The saturation field of a Heisenberg magnet on a graph of five sites and eight bonds

Site i has spin sᵢ and spin vector Sᵢ (ħ = 1). When −BΣᵢ Sᵢᶻ is added, the fully polarized state is a ground state exactly when B ≥ B*. Enclose B* for
  (a) H = 2S₁·S₂ + 2S₁·S₃ + S₂·S₃ + 2S₂·S₄ + S₂·S₅ + S₃·S₄ + 2S₃·S₅ + S₄·S₅, with all spins 1
  (b) H = 3S₁·S₂ + 3S₁·S₃ + S₂·S₃ + 2S₂·S₄ + S₂·S₅ + S₃·S₄ + 2S₃·S₅ + 2S₄·S₅, with all spins 1
  (c) H = S₁·S₂ + S₁·S₃ + S₂·S₃ + S₂·S₄ + S₂·S₅ + S₃·S₄ + S₃·S₅ + S₄·S₅, with spin 5/2 on site 1; 1/2 on sites 2, 3, 4 and 5

Bounds are rounded outwards (lower ones down, upper ones up). Percentages come from the rounded numbers as printed.

(a) Put nᵢ = sᵢ − Sᵢᶻ ≥ 0 and let J be the couplings. Counted from the polarized state, the energy is Σ Jnᵢnⱼ + Σ (B − Σⱼ Jsⱼ)nᵢ plus the transverse exchange. With |A|² = A†A, that exchange is the cross part of W/2, where
  W = (1/18)|9S₁⁺ + 4S₂⁺ + 4S₃⁺|² + (1/18)|4S₂⁺ + 2S₃⁺ + 9S₄⁺ + 2S₅⁺|² + (1/234)|13S₂⁺ − 6S₃⁺ + 10S₅⁺|² + (1/234)|17S₃⁺ + 28S₅⁺|² + (1/2)|S₅⁺|².
The rest of W is Σ κᵢSᵢ⁻Sᵢ⁺, and Sᵢ⁻Sᵢ⁺ = nᵢ(2sᵢ + 1 − nᵢ) ≤ 2sᵢnᵢ. Both W and Σ Jnᵢnⱼ are nonnegative and can be dropped. So no number of flips lowers the energy once B ≥ Σⱼ Jsⱼ + κᵢsᵢ at every site:
site | Σⱼ Jsⱼ | κᵢ | field
1 | 4 | 9/2 | 17/2
2 | 6 | 8/9 + 8/9 + 13/18 = 5/2 | 17/2
3 | 6 | 8/9 + 2/9 + 2/13 + 289/234 = 5/2 | 17/2
4 | 4 | 9/2 | 17/2
5 | 4 | 2/9 + 50/117 + 392/117 + 1/2 = 9/2 | 17/2
So B* ≤ 17/2.

One magnon, made by Σ uᵢSᵢ⁻, lowers the energy if B < Σ Jsᵢsⱼ(uᵢ − uⱼ)²/Σ sᵢuᵢ². With u = (−6, 7, 7, −4, −4),
  B* ≥ [4·13² + 6·11²]/[6² + 2·7² + 2·4²] = 701/83 ≥ 8.4457.

Hence 8.4457 ≤ B* ≤ 8.5, a gap of 0.64% of the lower bound. Numerically (uncertified) B* ≈ 8.4495, so the upper bound has 93% of the slack.

(b) Now
  W = (1/5)|5S₁⁺ + 3S₂⁺ + 3S₃⁺|² + (1/6)|2S₂⁺ + S₃⁺ + 6S₄⁺ + 2S₅⁺|² + (1/48)|S₂⁺ + 5S₃⁺ + 16S₅⁺|² + (1/80)|11S₂⁺ − 9S₃⁺|² + (1/2)|S₃⁺|².
It is enough that B reach these fields:
site | Σⱼ Jsⱼ | κᵢ | field
1 | 6 | 5 | 11
2 | 7 | 9/5 + 2/3 + 1/48 + 121/80 = 4 | 11
3 | 7 | 9/5 + 1/6 + 25/48 + 81/80 + 1/2 = 4 | 11
4 | 5 | 6 | 11
5 | 5 | 2/3 + 16/3 = 6 | 11
So B* ≤ 11.

With u = (6, −5, −5, 2, 2),
  B* ≥ [6·11² + 6·7²]/[6² + 2·5² + 2·2²] = 510/47 ≥ 10.8510.

Hence 10.8510 ≤ B* ≤ 11, a gap of 1.4% of the lower bound. Numerically B* ≈ 10.8541, so the upper bound has 98% of the slack.

(c) Now
  W = (1/35)|7S₁⁺ + 5S₂⁺ + 5S₃⁺|² + (1/14)|2S₂⁺ + 2S₃⁺ + 7S₄⁺ + 7S₅⁺|² + (5/2)|S₄⁺ − S₅⁺|².
It is enough that B reach these fields:
site | Σⱼ Jsⱼ | κᵢ | field
1 | 1 | 7/5 | 9/2
2 | 4 | 5/7 + 2/7 = 1 | 9/2
3 | 4 | 5/7 + 2/7 = 1 | 9/2
4 | 3/2 | 7/2 + 5/2 = 6 | 9/2
5 | 3/2 | 7/2 + 5/2 = 6 | 9/2
So B* ≤ 9/2.

With u = (−1, 5, 2, −1, −1),
  B* ≥ [(7/4)·6² + 2·3²]/[(7/2)·1² + (1/2)·5² + (1/2)·2²] = 9/2 = 4.5. The bounds meet, so B* = 9/2 = 4.5.